Choosing operators to bound an observable: two C–C π bonds and one C–S π bond of the cation [CH+]=C=C=S with its C1–C2–C3 angle at 140°

The cation C₃HS⁺ (SMILES [CH+]=C=C=S, with its heavy atoms numbered from the left), with its C1–C2–C3 angle set to 140°. It lies in the xy plane. Bond lengths in Å: C1–C2 1.22; C3–S 1.51. We keep 6 electrons in 6 localized RHF/6-31G orbitals, and freeze the other 28. Filled in the mean field: 1 = π(C1–C2), 2 = πz(C1–C2), 3 = πz(C3–S). Empty: 4 = πz*(C3–S), 5 = π*(C1–C2), 6 = πz*(C1–C2).

Let a_p and b_p remove an up and a down electron from orbital p, and E_pq = a_p†a_q + b_p†b_q. Then H = Σ h_pq E_pq + ½ Σ (pq|rs) (E_pq E_rs − δ_qr E_ps) is defined by these rounded integrals, with h_pq = h_qp and (pq|rs) = (qp|rs) = (rs|pq). Any others are set to zero. That can drop small repulsion integrals. With that and the rounding, this H is only a model of the active space. Energies are in millihartree.
h11 = −2415, h22 = −2401, h33 = −1979, h44 = −1870, h55 = −2015, h66 = −2010, h15 = 120, h23 = −78, h24 = 60, h26 = 150, h34 = −230, h36 = 55, h46 = 9
(11|11) = 455, (11|22) = 417, (11|33) = 219, (11|44) = 281, (11|55) = 451, (11|66) = 425, (22|22) = 454, (22|33) = 220, (22|44) = 285, (22|55) = 425, (22|66) = 464, (33|33) = 414, (33|44) = 397, (33|55) = 191, (33|66) = 202, (44|44) = 453, (44|55) = 239, (44|66) = 257, (55|55) = 515, (55|66) = 468, (66|66) = 509
(12|12) = 18, (15|15) = 129, (16|16) = 15, (23|23) = 16, (24|24) = 42, (26|26) = 131, (34|34) = 113, (46|46) = 17, (56|56) = 21
(11|15) = −38, (11|24) = −44, (11|26) = −33, (11|34) = 65, (11|36) = −24, (11|46) = 36, (22|24) = −53, (22|26) = −22, (22|34) = 68, (22|36) = −31, (22|46) = 36, (33|15) = −28, (33|23) = 26, (33|24) = 51, (33|26) = −30, (33|36) = 32, (44|15) = −49, (44|23) = 42, (44|24) = 56, (44|26) = −55, (44|34) = 64, (44|36) = 20, (55|15) = 37, (55|23) = −22, (55|24) = −57, (55|26) = 30, (55|34) = 51, (55|36) = −38, (55|46) = 23, (66|15) = 17, (66|23) = −22, (66|24) = −65, (66|26) = 18, (66|34) = 56, (66|36) = −41, (66|46) = 30
(12|56) = 17, (15|23) = −18, (15|26) = 102, (15|36) = −16, (15|46) = −27, (23|24) = 20, (23|26) = −22, (23|34) = 25, (26|36) = −19, (26|46) = −35, (34|36) = −15, (34|46) = 18

E₀ is the lowest energy of this finite-basis H for 6 electrons with total spin 0. ⟨H⟩ is linear in the moments γ_pq = ⟨E_pq⟩ and Γ(pq|rs) = ⟨E_pq E_rs⟩ − δ_qr γ_ps, the spin-free one- and two-electron reduced density matrices (RDMs). As H is real, we can take the state to be real, with γ_pq = γ_qp and Γ(pq|rs) = Γ(rs|pq) = Γ(qp|sr). Minimizing ⟨H⟩ over all values of the moments that meet a chosen set of necessary conditions is a semidefinite program, and gives a lower bound (the variational 2-RDM method, or bootstrap).

Our operators are the excitations E_pq, the triplet excitations M_pq = √6 b_p†a_q, the singlet pairs S_pq = b_q a_p + b_p a_q, the triplet pairs T_pq = √6 a_q a_p, the hole pairs S† and T†, and c_p = √2 a_p and c†. The square roots only clear fractions. Averaging a state over all directions of its spin leaves γ and Γ unchanged, so we always do so, for trial states too. Then γ and Γ determine the averages of our operators' products. Normal ordering gives
⟨E_pq†E_rs⟩ = δ_pr γ_qs + Γ(qp|rs)
⟨M_pq†M_rs⟩ = 3δ_pr γ_qs − Γ(qp|rs) − 2Γ(qs|rp)
⟨S_pq†S_rs⟩ = Γ(pr|qs) + Γ(ps|qr)
⟨T_pq†T_rs⟩ = Γ(pr|qs) − Γ(ps|qr)
For holes, add 2δ_pq w_rs + 2δ_rs w_pq − δ_ps w_rq − δ_rq w_ps to each Γ(pq|rs), where w = δ − γ.

The N-representability conditions that we impose are:
- Sum rules, two for the number of electrons and one for the total spin: Σ γ_pp = 6, Σ_r Γ(pq|rr) = 5γ_pq and Σ_r Γ(pr|rq) = −γ_pq.
- Box bounds: 0 ≤ γ_pp ≤ 2, 0 ≤ Γ(pp|qq) ≤ 4, and any other γ is within ±1 and Γ within ±2.
- ⟨A†A⟩ ≥ 0 for each single operator A above.
- The square O†O has ⟨O†O⟩ ≥ 0 for every real combination O of the operators in a chosen basis, so that their moment matrix ⟨A†B⟩ is positive semidefinite. It has a block for each type of operator, and the constant 1 counts as type E. Complete blocks give the P (S, T), Q (S†, T†) and G (E, M) conditions.

This H is small enough to diagonalize, so we do that first. To make a trial state, we take the main kets of the exact lowest state, and optimize and round their amplitudes. This trial state, which we don't normalize, gives an upper bound. In its kets, pq creates the singlet pair a_p†b_q† + a_q†b_p†, and pp creates a_p†b_p†.
ψ = 200|11 22 33⟩ − 34|11 22 44⟩ − 26|11 33 66⟩ − 23|22 33 55⟩ − 15|15 26 33⟩ + 9|11 22 46⟩ − 7|11 33 44⟩ + 6|33 55 66⟩ − 5|11 23 66⟩ + 5|11 33 46⟩ + 4|11 26 33⟩ + 4|11 44 66⟩ − 4|15 22 33⟩ + 4|22 44 55⟩ + 4|26 33 55⟩ + 3|15 22 36⟩ − 3|22 33 66⟩ − 2|11 22 66⟩ − 2|11 26 44⟩ + 2|15 24 33⟩ + 2|15 26 44⟩ + 2|15 33 66⟩ + |11 23 46⟩ − |15 22 46⟩ − |15 33 46⟩ + |23 55 66⟩
Its energy is U ≈ −8999.726, and its correlation energy, counted from its first ket, is 89. The orbitals hold 1.95, 1.94, 1.93, 0.06, 0.05 and 0.06 electrons, each rounded separately. By the gap we mean U minus the lower bound, and by a gain or loss a rise or fall of the lower bound. We also solve with complete blocks beforehand, and use that bound and E₀ to judge our progress and decide when to stop.

We want to bound X = γ44 in the lowest state with this number and spin. It is the number of electrons in orbital 4, and is 0.063 in ψ. That lowest state has ⟨H⟩ ≤ U, so we add that to the conditions, and find the least and the greatest X that they allow. We start from 93 operators, add 6 by a greedy search for the energy's bound, and drop 49 that add little to it. That gives this basis:
Block E: all but E13, E14, E25, E31, E35, E41, E42, E45, E53, E54, E55, E56, E61, E63 and E64
Block M: M11, M22, M26, M34, M43, M44, M46, M55, M62, M66
Block S: S11, S12, S22, S26, S33, S34, S44, S55, S56, S66
Block S†: S11†, S22†, S26†, S33†, S34†, S44†, S55†, S66†

We first find the interval that complete blocks allow, so that we can stop if ours gets nearly as narrow. At each step we look for single operators or groups of up to three that would rule out the solution at either end, and shortlist them by cheap estimates that use ψ. We try each candidate by solving for both ends again, and keep the one that narrows the interval most per operator. Those that we show or work through are picked afterwards: the winner, the best for each end and for the energy, and a sample that favours the better ones. We give each with the lowest eigenvalue that its block would have at each end's solution, and with what it would gain for the energy's own lower bound. The ends are rounded outwards, and their rises and falls follow from the rounded ends. Choices are made before rounding, and ties or very near ties are broken arbitrarily. Gains, losses and computed bounds follow from the rounded gaps, so a very small gain or loss shows as zero. Moments, matrix entries, weights and other diagnostics are each rounded from unrounded values, so they can disagree in the last digits, or show as zero when small. Numbers are computed in floating point unless they are called proved. Proved bounds are also rounded outwards, and the proof rounds U up. By the minimizer we mean the optimal moments, taken near their analytic centre if they aren't unique.

Step 1. Now 0.000 ≤ X ≤ 0.942, and the gap is 65.5. We try 27 candidates, and show 6.
The solution with the greatest X has Γ(15|46) = 0.45 (0.00 in ψ; coefficient −54 in ⟨H⟩, counting every term with this moment) and γ46 = −0.49 (−0.03 in ψ; coefficient 18 in ⟨H⟩). For A = E15, B = E64 and C = E66,
⟨A†A⟩ = γ55 + Γ(15|51) = 0.10
⟨A†B⟩ = Γ(15|46) = 0.45, ⟨B†B⟩ = γ44 + Γ(46|64) = 1.10
⟨A†C⟩ = Γ(15|66) = −0.03, ⟨B†C⟩ = γ46 + Γ(46|66) = −0.68, ⟨C†C⟩ = γ66 + Γ(66|66) = 0.54
So O = A − 0.7B − 0.6C has ⟨O†O⟩ = −0.33, against 0.13 in ψ.
add | eigenvalue at the least X | at the greatest | rise of the least X | fall of the greatest | gain for the energy
E42 | −0.00014 | −0.79 | 0.000 | 0.186 | 4.8
E64 | −0.66 | −0.50 | 0.003 | 0.283 | 31.7
M16, M54 | −0.66 | −0.024 | 0.000 | 0.000 | 0.0
M64 | −0.87 | −0.19 | 0.000 | 0.029 | 5.5
S24 | −0.44 | −0.62 | 0.000 | 0.075 | 7.2
S24† | −0.062 | −0.81 | 0.000 | 0.050 | 2.3
We keep E64, which moves an electron from πz*(C3–S) to πz*(C1–C2).

Step 2. Now 0.003 ≤ X ≤ 0.659, and the gap is 33.8. We try 27 candidates, and show 6.
The solution with the greatest X has Γ(24|44) = −0.52 (0.00 in ψ; coefficient 112 in ⟨H⟩), γ22 = 1.46, γ24 = −0.34, γ44 = 0.66, Γ(24|24) = −0.38, Γ(24|42) = 0.06 and Γ(44|44) = 0.21. For O = E44 + 0.9 E24 + 0.7 E42,
⟨O†O⟩ = [γ44 + Γ(44|44)] + 0.81[γ44 + Γ(24|42)] + 0.49[γ22 + Γ(24|42)] + 1.8Γ(24|44) + 1.4[γ24 + Γ(24|44)] + 1.26Γ(24|24) = 0.87 + 0.58 + 0.74 − 0.94 − 1.20 − 0.48 = −0.43, against 1.0 in ψ.
add | at the least | at the greatest | rise | fall | energy
E42 | −0.0012 | −0.57 | 0.000 | 0.202 | 3.7
E63 | −0.036 | −0.10 | 0.004 | 0.073 | 7.7
M36 | −0.13 | −0.31 | 0.002 | 0.050 | 1.8
M64 | −0.047 | −0.11 | 0.000 | 0.018 | 1.8
S46 | −0.036 | −0.34 | 0.001 | 0.065 | 2.4
T34, T36 | −0.0014 | 0.13 | 0.000 | 0.000 | 0.0
We keep E42, which moves an electron from πz(C1–C2) to πz*(C3–S).

Step 3. Now 0.003 ≤ X ≤ 0.457, and the gap is 30.1. We try 25 candidates, and show 5.
The solution with the greatest X has Γ(33|33) = 1.51 (1.93 in ψ) and Γ(34|36) = 0.29 (0.08 in ψ; coefficient −30 in ⟨H⟩). For A = S33†, B = S46† and C = S44†,
⟨A†A⟩ = 4 − 4γ33 + 2Γ(33|33) = 0.45
⟨A†B⟩ = 2Γ(34|36) = 0.58, ⟨B†B⟩ = 2 − γ44 − γ66 + Γ(44|66) + Γ(46|64) = 1.36
⟨A†C⟩ = 2Γ(34|34) = −1.03, ⟨B†C⟩ = −2γ46 + 2Γ(44|46) = 0.38, ⟨C†C⟩ = 4 − 4γ44 + 2Γ(44|44) = 2.61
So O = A − 0.5B + 0.4C has ⟨O†O⟩ = −0.35, against 0.52 in ψ.
add | at the least | at the greatest | rise | fall | energy
E63 | −0.035 | −0.15 | 0.005 | 0.074 | 7.8
M64 | −0.043 | −0.24 | 0.000 | 0.030 | 3.4
S23† | −0.067 | −0.18 | 0.001 | 0.011 | 0.3
S46† | −0.060 | −0.27 | 0.001 | 0.034 | 2.9
T34, T36 | −0.0014 | 0.0092 | 0.000 | 0.000 | 0.0
We keep E63, which moves an electron from πz(C3–S) to πz*(C1–C2).

Step 4. Now 0.008 ≤ X ≤ 0.383, and the gap is 22.31. We try 29 candidates, and show 5.
The solution with the greatest X has γ46 = −0.18 (−0.03 in ψ; coefficient 18 in ⟨H⟩) and Γ(11|44) = 0.68 (0.12 in ψ). For A = M66, B = M11, C = M64 and D = M44,
⟨A†A⟩ = 3γ66 − 3Γ(66|66) = 0.15
⟨A†B⟩ = −Γ(11|66) − 2Γ(16|61) = 0.04, ⟨B†B⟩ = 3γ11 − 3Γ(11|11) = 0.28
⟨A†C⟩ = 3γ46 − 3Γ(46|66) = −0.46, ⟨B†C⟩ = −Γ(11|46) − 2Γ(14|61) = 0.25, ⟨C†C⟩ = 3γ44 − 2Γ(44|66) − Γ(46|64) = 1.15
⟨A†D⟩ = −Γ(44|66) − 2Γ(46|64) = 0, ⟨B†D⟩ = −Γ(11|44) − 2Γ(14|41) = −0.22, ⟨C†D⟩ = −3Γ(44|46) = 0.16, ⟨D†D⟩ = 3γ44 − 3Γ(44|44) = 0.49
So O = A − 0.6B + 0.5C − 0.4D has ⟨O†O⟩ = −0.21, against 0.094 in ψ.
add | at the least | at the greatest | rise | fall | energy
M36 | −0.023 | −0.19 | 0.000 | 0.017 | 0.77
M64 | −0.047 | −0.16 | 0.001 | 0.019 | 2.07
S15† | −0.081 | −0.35 | 0.000 | 0.008 | 0.76
S46† | −0.0094 | −0.11 | 0.000 | 0.016 | 1.45
T15†, T26† | −0.052 | 0.15 | 0.000 | 0.000 | 0.00
We keep M64, which moves an electron from πz*(C3–S) to πz*(C1–C2) and flips its spin.

Step 5. Now 0.009 ≤ X ≤ 0.364, and the gap is 20.24. We try 28 candidates, and show 7.
The solution with the greatest X has γ44 = 0.36 (0.06 in ψ). For A = T34†, B = T24† and C = T36†,
⟨A†A⟩ = 6 − 3γ33 − 3γ44 + Γ(33|44) − Γ(34|43) = 0.03
⟨A†B⟩ = −3γ23 + Γ(23|44) − Γ(24|43) = −0.25, ⟨B†B⟩ = 6 − 3γ22 − 3γ44 + Γ(22|44) − Γ(24|42) = 0.34
⟨A†C⟩ = −3γ46 + Γ(33|46) − Γ(34|63) = 0.24, ⟨B†C⟩ = Γ(23|46) − Γ(26|43) = 0.02, ⟨C†C⟩ = 6 − 3γ33 − 3γ66 + Γ(33|66) − Γ(36|63) = 0.57
So O = A + 0.5B − 0.3C has ⟨O†O⟩ = −0.23, against 0.020 in ψ.
add | at the least | at the greatest | rise | fall | energy
E56 | −0.048 | −0.057 | 0.001 | 0.005 | 0.75
S46† | −0.010 | −0.090 | 0.000 | 0.015 | 1.27
M24 | −0.013 | −0.22 | 0.000 | 0.015 | 1.36
S23 | −0.013 | −0.013 | 0.000 | 0.000 | 0.07
S36† | −0.0025 | −0.085 | 0.000 | 0.010 | 0.64
T12†, T25†, T56† | −0.052 | −0.12 | 0.000 | 0.001 | 0.18
T24†, T34†, T36† | −0.0027 | −0.18 | 0.000 | 0.014 | 2.32
We keep S46†, which puts a singlet pair into πz*(C3–S) and πz*(C1–C2).

Step 6. Now 0.009 ≤ X ≤ 0.349, and the gap is 18.97. We try 27 candidates, and show 10.
The solution with the greatest X has Γ(35|56) = 0.05 (0.00 in ψ; coefficient 0 in ⟨H⟩) and Γ(13|61) = 0.05 (0.00 in ψ; coefficient 0 in ⟨H⟩). For A = M36, B = M55 and C = M11,
⟨A†A⟩ = 3γ66 − 2Γ(33|66) − Γ(36|63) = 0.11
⟨A†B⟩ = −2Γ(35|56) − Γ(36|55) = −0.09, ⟨B†B⟩ = 3γ55 − 3Γ(55|55) = 0.12
⟨A†C⟩ = −Γ(11|36) − 2Γ(13|61) = −0.14, ⟨B†C⟩ = −Γ(11|55) − 2Γ(15|51) = −0.11, ⟨C†C⟩ = 3γ11 − 3Γ(11|11) = 0.22
So O = A + 0.9B + 0.8C has ⟨O†O⟩ = −0.20, against 0.020 in ψ.
add | at the least | at the greatest | rise | fall | energy
E56 | −0.046 | −0.033 | 0.001 | 0.005 | 0.75
M23 | −0.0058 | −0.068 | 0.001 | 0.005 | 1.37
M23, M33, M36 | −0.030 | −0.36 | 0.001 | 0.039 | 3.25
M36 | −0.025 | −0.20 | 0.000 | 0.027 | 1.88
M63 | −0.012 | −0.017 | 0.000 | 0.003 | 0.20
S23† | −0.019 | −0.14 | 0.000 | 0.008 | 0.33
S36† | −0.0064 | −0.13 | 0.000 | 0.026 | 1.68
T24, T26 | 0.0067 | −0.066 | 0.000 | 0.011 | 0.68
T12†, T25†, T56† | −0.047 | −0.050 | 0.000 | 0.001 | 0.15
T24†, T34†, T36† | −0.0039 | −0.16 | 0.000 | 0.010 | 1.73
We keep M36, which moves an electron from πz*(C1–C2) to πz(C3–S) and flips its spin.

Step 7. Now 0.009 ≤ X ≤ 0.322, and the gap is 17.09. We try 27 candidates, and show 7.
The solution with the greatest X has Γ(22|44) = 0.49 (0.12 in ψ) and Γ(23|64) = 0.07 (0.00 in ψ; coefficient 0 in ⟨H⟩). For A = M24, B = M55 and C = M36,
⟨A†A⟩ = 3γ44 − 2Γ(22|44) − Γ(24|42) = 0.14
⟨A†B⟩ = −Γ(24|55) − 2Γ(25|54) = −0.15, ⟨B†B⟩ = 3γ55 − 3Γ(55|55) = 0.13
⟨A†C⟩ = −2Γ(23|64) − Γ(24|63) = −0.14, ⟨B†C⟩ = −2Γ(35|56) − Γ(36|55) = −0.05, ⟨C†C⟩ = 3γ66 − 2Γ(33|66) − Γ(36|63) = 0.15
So O = A + 0.9B + 0.8C has ⟨O†O⟩ = −0.22, against 0.091 in ψ.
add | at the least | at the greatest | rise | fall | energy
E56 | −0.053 | −0.038 | 0.001 | 0.007 | 0.83
M23 | −0.0049 | −0.16 | 0.001 | 0.012 | 1.37
M23, M32 | −0.018 | −0.33 | 0.001 | 0.014 | 1.49
M24 | −0.020 | −0.20 | 0.000 | 0.018 | 1.05
S15† | −0.10 | −0.27 | 0.001 | 0.007 | 0.80
S24† | −0.0037 | −0.10 | 0.000 | 0.011 | 1.15
S36† | −0.0029 | −0.043 | 0.000 | 0.013 | 1.01
We keep M24, which moves an electron from πz*(C3–S) to πz(C1–C2) and flips its spin.

Step 8. Now 0.009 ≤ X ≤ 0.304, and the gap is 16.04. We try 26 candidates, and show 9.
The solution with the greatest X has Γ(25|53) = −0.13 (0.00 in ψ; coefficient 0 in ⟨H⟩) and Γ(12|31) = −0.13 (−0.01 in ψ; coefficient 0 in ⟨H⟩). For A = M55, B = M11 and C = M23,
⟨A†A⟩ = 3γ55 − 3Γ(55|55) = 0.12
⟨A†B⟩ = −Γ(11|55) − 2Γ(15|51) = −0.11, ⟨B†B⟩ = 3γ11 − 3Γ(11|11) = 0.18
⟨A†C⟩ = −Γ(23|55) − 2Γ(25|53) = 0.21, ⟨B†C⟩ = −Γ(11|23) − 2Γ(12|31) = 0.21, ⟨C†C⟩ = 3γ33 − 2Γ(22|33) − Γ(23|32) = 0.39
So O = A + 0.9B − 0.8C has ⟨O†O⟩ = −0.32, against 0.12 in ψ.
add | at the least | at the greatest | rise | fall | energy
E25 | −0.12 | −0.37 | 0.000 | 0.000 | 0.03
E56 | −0.054 | −0.062 | 0.001 | 0.007 | 0.83
M23 | −0.0055 | −0.18 | 0.001 | 0.016 | 1.79
M23, M33 | −0.016 | −0.39 | 0.001 | 0.016 | 1.79
S12†, S25†, S56† | −0.10 | −0.20 | 0.000 | 0.003 | 0.19
S15† | −0.11 | −0.55 | 0.001 | 0.007 | 0.73
S23† | −0.0066 | −0.15 | 0.000 | 0.017 | 0.94
S36† | −0.0037 | −0.041 | 0.000 | 0.015 | 0.89
T24, T26 | 0.0049 | −0.085 | 0.000 | 0.026 | 0.98
We keep M23, which moves an electron from πz(C3–S) to πz(C1–C2) and flips its spin.

Step 9. Now 0.010 ≤ X ≤ 0.288, and the gap is 14.25. We try 25 candidates, and show 6.
The solution with the greatest X has Γ(16|65) = 0.09 (0.01 in ψ; coefficient 0 in ⟨H⟩) and Γ(16|61) = −0.11 (−0.05 in ψ; coefficient 15 in ⟨H⟩). For A = E16 and B = E56,
⟨A†A⟩ = γ66 + Γ(16|61) = 0.00
⟨A†B⟩ = Γ(16|65) = 0.090, ⟨B†B⟩ = γ66 + Γ(56|65) = 0.10
So O = A − 0.6B has ⟨O†O⟩ = −0.072, against 0.023 in ψ.
add | at the least | at the greatest | rise | fall | energy
E56 | −0.052 | −0.076 | 0.001 | 0.007 | 0.82
M54, M65 | −0.16 | 0 | 0.000 | 0.000 | 0.00
M63 | −0.0074 | −0.031 | 0.000 | 0.005 | 0.26
S12†, S25†, S56† | −0.093 | −0.16 | 0.000 | 0.004 | 0.12
S36† | −0.0013 | −0.033 | 0.000 | 0.014 | 0.57
T12†, T25†, T56† | −0.069 | −0.10 | 0.000 | 0.001 | 0.12
We keep S36†, which puts a singlet pair into πz(C3–S) and πz*(C1–C2).

Step 10. Now 0.010 ≤ X ≤ 0.274, and the gap is 13.68. We try 25 candidates, and show 9.
The solution with the greatest X has γ44 = 0.27 (0.06 in ψ) and Γ(22|33) = 3.40 (3.75 in ψ). For A = S34† and B = S23†,
⟨A†A⟩ = 2 − γ33 − γ44 + Γ(33|44) + Γ(34|43) = 0.020
⟨A†B⟩ = −γ24 + Γ(23|34) + Γ(24|33) = −0.070, ⟨B†B⟩ = 2 − γ22 − γ33 + Γ(22|33) + Γ(23|32) = 0.07
So O = A + 0.7B has ⟨O†O⟩ = −0.044, against 0.0065 in ψ.
add | at the least | at the greatest | rise | fall | energy
E14 | −0.014 | −0.058 | 0.000 | 0.003 | 0.01
E25 | −0.11 | −0.13 | 0.000 | 0.000 | 0.03
E56 | −0.052 | −0.069 | 0.001 | 0.008 | 0.82
M42 | −0.0020 | −0.055 | 0.000 | 0.006 | 0.23
S36 | −0.050 | −0.049 | 0.000 | 0.001 | 0.08
S45 | −0.011 | −0.018 | 0.000 | 0.000 | 0.00
S23† | −0.0090 | −0.067 | 0.000 | 0.013 | 0.65
T12†, T13† | −0.032 | −0.075 | 0.000 | 0.000 | 0.00
T12†, T13†, T14† | −0.035 | −0.11 | 0.000 | 0.000 | 0.01
We keep S23†, which puts a singlet pair into πz(C1–C2) and πz(C3–S).

Step 11. Now 0.010 ≤ X ≤ 0.261, and the gap is 13.03. We try 24 candidates, and show 8.
The solution with the greatest X has Γ(22|22) = 1.79 (1.91 in ψ) and Γ(23|23) = 0.08 (0.02 in ψ; coefficient 16 in ⟨H⟩). For A = S22†, B = S24†, C = S33† and D = S66†,
⟨A†A⟩ = 4 − 4γ22 + 2Γ(22|22) = 0.187
⟨A†B⟩ = −2γ24 + 2Γ(22|24) = 0.037, ⟨B†B⟩ = 2 − γ22 − γ44 + Γ(22|44) + Γ(24|42) = 0.119
⟨A†C⟩ = 2Γ(23|23) = 0.165, ⟨B†C⟩ = 2Γ(23|43) = −0.048, ⟨C†C⟩ = 4 − 4γ33 + 2Γ(33|33) = 0.352
⟨A†D⟩ = 2Γ(26|26) = −0.580, ⟨B†D⟩ = 2Γ(26|46) = 0.049, ⟨C†D⟩ = 2Γ(36|36) = 0.006, ⟨D†D⟩ = 4 − 4γ66 + 2Γ(66|66) = 3.72
So O = A − 0.5B − 0.5C + 0.16D has ⟨O†O⟩ = −0.020, against 0.033 in ψ.
add | at the least | at the greatest | rise | fall | energy
E14 | −0.0085 | −0.044 | 0.000 | 0.002 | 0.01
E25 | −0.095 | −0.11 | 0.000 | 0.001 | 0.02
E56 | −0.050 | −0.064 | 0.001 | 0.009 | 0.79
S23 | −0.011 | −0.035 | 0.001 | 0.005 | 0.54
S36 | −0.021 | −0.18 | 0.000 | 0.003 | 0.11
S24† | −0.0051 | −0.038 | 0.000 | 0.004 | 0.21
T24, T26 | 0.0051 | −0.075 | 0.000 | 0.026 | 0.54
T15†, T26† | −0.051 | 0.031 | 0.000 | 0.000 | 0.00
We keep T24 and T26.

Step 12. Now 0.010 ≤ X ≤ 0.235, and the gap is 12.49. We try 26 candidates, and show 7.
The solution with the greatest X has Γ(16|65) = 0.12 (0.01 in ψ; coefficient 0 in ⟨H⟩), Γ(16|61) = −0.11 (−0.05 in ψ; coefficient 15 in ⟨H⟩), γ66 = 0.11 and Γ(56|65) = 0.00. For O = E16 − 0.7 E56,
⟨O†O⟩ = [γ66 + Γ(16|61)] + 0.49[γ66 + Γ(56|65)] − 1.4Γ(16|65) = 0.000 + 0.054 − 0.168 = −0.114, against 0.028 in ψ.
add | at the least | at the greatest | rise | fall | energy
E56 | −0.050 | −0.10 | 0.001 | 0.006 | 0.77
E61 | −0.0049 | −0.0066 | 0.000 | 0.001 | 0.01
M42 | −0.0015 | −0.024 | 0.000 | 0.001 | 0.07
M63 | −0.0068 | −0.037 | 0.000 | 0.002 | 0.17
S15 | −0.037 | −0.10 | 0.001 | 0.005 | 0.73
S15† | −0.082 | −0.37 | 0.001 | 0.005 | 0.70
S24† | −0.0051 | −0.035 | 0.000 | 0.003 | 0.33
We keep E56, which moves an electron from πz*(C1–C2) to π*(C1–C2).

Step 13. Now 0.011 ≤ X ≤ 0.229, and the gap is 11.72. We try 26 candidates, and show 5.
The solution with the greatest X has Γ(16|61) = −0.1048 (−0.05 in ψ; coefficient 15 in ⟨H⟩), γ11 = 1.91, γ66 = 0.1062 and Γ(16|16) = −0.122. For O = E16 + 0.07 E61,
⟨O†O⟩ = [γ66 + Γ(16|61)] + 0.0049[γ11 + Γ(16|61)] + 0.14Γ(16|16) = 0.0014 + 0.0088 − 0.0171 = −0.0069, against 0.019 in ψ.
add | at the least | at the greatest | rise | fall | energy
E61 | −0.0074 | −0.013 | 0.000 | 0.002 | 0.06
S46 | −0.44 | −0.054 | 0.001 | 0.004 | 0.60
S12†, S13† | −0.010 | −0.079 | 0.000 | 0.001 | 0.01
S12†, S25† | −0.10 | −0.14 | 0.000 | 0.001 | 0.03
S15† | −0.069 | −0.18 | 0.001 | 0.005 | 0.65
We keep S15†, which puts a singlet pair into π(C1–C2) and π*(C1–C2).

Step 14. Now 0.012 ≤ X ≤ 0.224, and the gap is 11.07. We try 24 candidates, and show 7.
The solution with the greatest X has γ33 = 1.813 (1.93 in ψ), Γ(12|31) = −0.047 (−0.01 in ψ; coefficient 0 in ⟨H⟩), Γ(23|23) = 0.071 (0.02 in ψ; coefficient 16 in ⟨H⟩), γ11 = 1.918, γ22 = 1.87, Γ(11|11) = 1.884, Γ(11|23) = −0.032, Γ(22|33) = 3.466 and Γ(23|32) = −1.72. For O = M11 − 0.8 M23 − 0.6 M32,
⟨O†O⟩ = [3γ11 − 3Γ(11|11)] + 0.64[3γ33 − 2Γ(22|33) − Γ(23|32)] + 0.36[3γ22 − 2Γ(22|33) − Γ(23|32)] + 2.8[Γ(11|23) + 2Γ(12|31)] − 2.88Γ(23|23) = 0.102 + 0.145 + 0.143 − 0.353 − 0.204 = −0.167, against 0.20 in ψ.
add | at the least | at the greatest | rise | fall | energy
M14, M65 | −0.21 | −0.23 | 0.000 | 0.000 | 0.00
M32 | −0.0073 | −0.11 | 0.001 | 0.001 | 0.11
M54, M65 | −0.31 | 0 | 0.000 | 0.000 | 0.00
S15 | −0.0088 | −0.071 | 0.001 | 0.002 | 0.23
S15, S46 | −0.29 | −0.19 | 0.002 | 0.005 | 0.77
S23 | −0.010 | −0.027 | 0.001 | 0.005 | 0.45
S46 | −0.25 | −0.054 | 0.001 | 0.003 | 0.47
We keep S23, which takes a singlet pair from πz(C1–C2) and πz(C3–S).

Step 15. Now 0.013 ≤ X ≤ 0.219, and the gap is 10.62. We try 25 candidates, and show 7.
The solution with the greatest X has Γ(34|34) = −0.505 (−0.33 in ψ; coefficient 113 in ⟨H⟩), Γ(14|54) = 0.052 (0.00 in ψ; coefficient 0 in ⟨H⟩), Γ(11|55) = 0.029, Γ(13|53) = −0.021, Γ(15|51) = 0.029, Γ(33|33) = 1.81 and Γ(44|44) = 0.169. For O = S15 − S44 − 0.3 S33,
⟨O†O⟩ = [Γ(11|55) + Γ(15|51)] + 2Γ(44|44) + 0.18Γ(33|33) − 4Γ(14|54) − 1.2Γ(13|53) + 1.2Γ(34|34) = 0.058 + 0.338 + 0.326 − 0.208 + 0.025 − 0.606 = −0.067, against 0.12 in ψ.
add | at the least | at the greatest | rise | fall | energy
M42 | −0.0020 | −0.019 | 0.000 | 0.001 | 0.07
S15 | −0.0087 | −0.065 | 0.000 | 0.001 | 0.23
S36 | −0.018 | −0.023 | 0.000 | 0.001 | 0.10
S46 | −0.12 | −0.045 | 0.001 | 0.002 | 0.53
S12†, S25†, S56† | −0.072 | −0.083 | 0.000 | 0.002 | 0.11
T36 | 0.0018 | −0.012 | 0.000 | 0.002 | 0.31
T46 | 0.0061 | −0.0041 | 0.000 | 0.001 | 0.03
We keep S46, which takes a singlet pair from πz*(C3–S) and πz*(C1–C2).

Step 16. Now 0.014 ≤ X ≤ 0.217, and the gap is 10.09. We try 24 candidates, and show 11.
The solution with the greatest X has Γ(14|56) = 0.15 (0.00 in ψ; coefficient 0 in ⟨H⟩), Γ(16|54) = 0.15 (0.00 in ψ; coefficient 0 in ⟨H⟩), Γ(11|55) = 0.03, Γ(15|51) = 0.03, Γ(44|66) = 0.08 and Γ(46|64) = −0.02. For O = S15 − S46,
⟨O†O⟩ = [Γ(11|55) + Γ(15|51)] + [Γ(44|66) + Γ(46|64)] − 2[Γ(14|56) + Γ(16|54)] = 0.06 + 0.06 − 0.60 = −0.48, against 0.058 in ψ.
add | at the least | at the greatest | rise | fall | energy
E14 | −0.12 | −0.13 | 0.000 | 0.000 | 0.00
E45 | −0.11 | −0.12 | 0.000 | 0.000 | 0.00
S15 | −0.26 | −0.29 | 0.000 | 0.002 | 0.28
M32 | −0.0073 | −0.12 | 0.000 | 0.002 | 0.08
S24 | −0.0019 | −0.016 | 0.000 | 0.001 | 0.05
S12†, S13† | −0.0048 | −0.082 | 0.000 | 0.001 | 0.01
S12†, S25†, S56† | −0.069 | −0.089 | 0.000 | 0.003 | 0.15
T15 | −0.038 | −0.060 | 0.000 | 0.001 | 0.03
T36 | −0.00039 | −0.012 | 0.000 | 0.003 | 0.37
T46 | 0.0049 | −0.0034 | 0.000 | 0.001 | 0.06
T12†, T25†, T56† | −0.044 | −0.062 | 0.000 | 0.002 | 0.18
We keep S15, which takes a singlet pair from π(C1–C2) and π*(C1–C2).

Step 17. Now 0.014 ≤ X ≤ 0.215, and the gap is 9.81. We try 24 candidates, and show 10.
The solution with the greatest X has Γ(22|22) = 1.82 (1.91 in ψ) and Γ(23|23) = 0.07 (0.02 in ψ; coefficient 16 in ⟨H⟩). For A = S22†, B = S24†, C = S33† and D = S66†,
⟨A†A⟩ = 4 − 4γ22 + 2Γ(22|22) = 0.151
⟨A†B⟩ = −2γ24 + 2Γ(22|24) = 0.028, ⟨B†B⟩ = 2 − γ22 − γ44 + Γ(22|44) + Γ(24|42) = 0.072
⟨A†C⟩ = 2Γ(23|23) = 0.140, ⟨B†C⟩ = 2Γ(23|43) = −0.038, ⟨C†C⟩ = 4 − 4γ33 + 2Γ(33|33) = 0.333
⟨A†D⟩ = 2Γ(26|26) = −0.560, ⟨B†D⟩ = 2Γ(26|46) = 0.039, ⟨C†D⟩ = 2Γ(36|36) = 0.013, ⟨D†D⟩ = 4 − 4γ66 + 2Γ(66|66) = 3.72
So O = A − 0.6B − 0.5C + 0.2D has ⟨O†O⟩ = −0.023, against 0.056 in ψ.
add | at the least | at the greatest | rise | fall | energy
E25 | −0.067 | −0.077 | 0.000 | 0.001 | 0.05
M32 | −0.0051 | −0.15 | 0.001 | 0.002 | 0.08
M63 | −0.0049 | −0.0094 | 0.001 | 0.002 | 0.07
S36 | −0.0040 | −0.025 | 0.000 | 0.002 | 0.16
S12†, S56† | −0.0051 | −0.035 | 0.000 | 0.002 | 0.10
S24† | −0.0050 | −0.033 | 0.001 | 0.003 | 0.31
T15 | −0.047 | −0.066 | 0.000 | 0.001 | 0.02
T36 | −0.00064 | −0.011 | 0.000 | 0.003 | 0.37
T46 | 0.0048 | −0.0037 | 0.000 | 0.002 | 0.07
T12†, T25†, T56† | −0.032 | −0.056 | 0.000 | 0.002 | 0.15
We keep S24†, which puts a singlet pair into πz(C1–C2) and πz*(C3–S).

Step 18. Now 0.015 ≤ X ≤ 0.212, and the gap is 9.50. We try 26 candidates, and show 5.
The solution with the greatest X has Γ(22|46) = −0.10 (−0.03 in ψ; coefficient 72 in ⟨H⟩) and Γ(24|62) = 0.040 (0.012 in ψ; coefficient 0 in ⟨H⟩). For A = T26, B = T24 and C = T36,
⟨A†A⟩ = Γ(22|66) − Γ(26|62) = 0.044
⟨A†B⟩ = Γ(22|46) − Γ(24|62) = −0.136, ⟨B†B⟩ = Γ(22|44) − Γ(24|42) = 0.42
⟨A†C⟩ = Γ(23|66) − Γ(26|63) = 0.054, ⟨B†C⟩ = Γ(23|46) − Γ(26|43) = −0.03, ⟨C†C⟩ = Γ(33|66) − Γ(36|63) = 0.14
So O = A + 0.3B − 0.3C has ⟨O†O⟩ = −0.014, against 0.0055 in ψ.
add | at the least | at the greatest | rise | fall | energy
E61 | −0.0051 | −0.0086 | 0.000 | 0.001 | 0.14
T36 | −0.00043 | −0.012 | 0.000 | 0.002 | 0.32
S36 | −0.0055 | −0.026 | 0.000 | 0.002 | 0.14
S12†, S25†, S56† | −0.059 | −0.085 | 0.000 | 0.002 | 0.10
T15 | −0.052 | −0.057 | 0.000 | 0.000 | 0.01
We keep T36, which takes a triplet pair from πz(C3–S) and πz*(C1–C2).

Step 19. Now 0.015 ≤ X ≤ 0.210, and the gap is 9.18. We try 25 candidates, and show 7.
The solution with the greatest X has Γ(12|65) = −0.088 (−0.04 in ψ; coefficient 34 in ⟨H⟩), Γ(12|53) = −0.026 (0.000 in ψ; coefficient 0 in ⟨H⟩), γ22 = 1.879 (1.94 in ψ), γ55 = 0.068, γ66 = 0.099, Γ(12|21) = −1.797, Γ(35|53) = −0.068, Γ(35|65) = 0.008 and Γ(56|65) = −0.002. For O = E35 + 0.7 E12 + 0.5 E56,
⟨O†O⟩ = [γ55 + Γ(35|53)] + 0.49[γ22 + Γ(12|21)] + 0.25[γ66 + Γ(56|65)] + 1.4Γ(12|53) + Γ(35|65) + 0.7Γ(12|65) = 0.000 + 0.040 + 0.024 − 0.036 + 0.008 − 0.062 = −0.026, against 0.0087 in ψ.
add | at the least | at the greatest | rise | fall | energy
E14 | −0.016 | −0.012 | 0.000 | 0.000 | 0.00
E35 | −0.011 | −0.022 | 0.000 | 0.000 | 0.00
M32 | −0.0068 | −0.11 | 0.000 | 0.002 | 0.18
E61 | −0.0051 | −0.0085 | 0.000 | 0.002 | 0.15
M14, M25, M35 | −0.031 | −0.12 | 0.000 | 0.001 | 0.02
T34 | −0.00040 | −0.0024 | 0.000 | 0.001 | 0.01
T46 | −0.00035 | −0.0039 | 0.000 | 0.002 | 0.08
We keep M32, which moves an electron from πz(C1–C2) to πz(C3–S) and flips its spin.

Step 20. Now 0.015 ≤ X ≤ 0.208, and the gap is 9.00. We try 24 candidates, and show 8.
add | at the least | at the greatest | rise | fall | energy
E35 | −0.012 | −0.020 | 0.000 | 0.000 | 0.00
E61 | −0.0050 | −0.0085 | 0.000 | 0.001 | 0.15
M42 | −0.0022 | −0.015 | 0.000 | 0.001 | 0.01
M51 | −0.0056 | −0.0071 | 0.000 | 0.000 | 0.00
S12†, S25†, S56† | −0.059 | −0.080 | 0.000 | 0.003 | 0.08
T34 | −0.00015 | −0.00063 | 0.000 | 0.000 | 0.00
T46 | −0.00036 | −0.0047 | 0.000 | 0.002 | 0.09
T34†, T36† | 0.0085 | −0.041 | 0.000 | 0.003 | 0.01
We keep T46, which takes a triplet pair from πz*(C3–S) and πz*(C1–C2).

Step 21. Now 0.015 ≤ X ≤ 0.206, and the gap is 8.91. We try 22 candidates, and show 5.
add | at the least | at the greatest | rise | fall | energy
S36 | −0.0050 | −0.019 | 0.000 | 0.001 | 0.08
E61 | −0.0050 | −0.0080 | 0.000 | 0.001 | 0.16
M14, M25, M35 | −0.028 | −0.091 | 0.000 | 0.000 | 0.05
M42 | −0.0024 | −0.018 | 0.000 | 0.001 | 0.02
T15 | −0.053 | −0.051 | 0.000 | 0.000 | 0.01
We keep S36, which takes a singlet pair from πz(C3–S) and πz*(C1–C2).

Step 22. Now 0.015 ≤ X ≤ 0.205, and the gap is 8.83. We try 24 candidates, and show 6.
add | at the least | at the greatest | rise | fall | energy
E14 | −0.017 | −0.020 | 0.000 | 0.000 | 0.00
E61 | −0.0052 | −0.0081 | 0.000 | 0.002 | 0.16
M15 | −0.15 | −0.14 | 0.000 | 0.000 | 0.02
S16 | −0.00023 | −0.00064 | 0.000 | 0.000 | 0.00
T12†, T13†, T56† | −0.039 | −0.052 | 0.000 | 0.002 | 0.13
T34†, T36† | 0.0082 | −0.040 | 0.000 | 0.003 | 0.02
We keep E61, which moves an electron from π(C1–C2) to πz*(C1–C2).

We have added 23 operators. We stop here to keep the program small. A greedy search for the energy's bound, in which we allow larger groups, would have added E42, E56, E61, E63, E64, M23, M24, M32, M36, M64, S15, S23, S46, S15†, S23†, S24†, S36†, S46†, T24, T26 and T36 instead. It takes two more steps, which we undo because they gain less per operator than this search's threshold for a last step, about 1.3% of the gap. For X the threshold was 0.4% of the interval's width, so the comparison isn't on equal terms.
basis | least X | greatest X | energy's gap
chosen for X | 0.015 | 0.203 | 8.67
chosen for the energy | 0.015 | 0.207 | 8.85
complete | 0.017 | 0.181 | 7.31

For a proof, we bound H + fX from below with our basis, where 1/|f| is about the multiplier of the energy condition at each end. The certificates, rounded to rational numbers and verified in exact arithmetic, prove that in every state with this number and spin:
⟨H⟩ + 440X ≥ −8992.78, so ⟨H⟩ ≤ −8999.72 gives X ≥ 0.015.
⟨H⟩ − 120X ≥ −9024.08, so ⟨H⟩ ≤ −8999.72 gives X ≤ 0.203.
So we have proved 0.015 ≤ X ≤ 0.203 in the lowest state of this H with this number and spin. The exact state from our earlier diagonalization has X ≈ 0.066.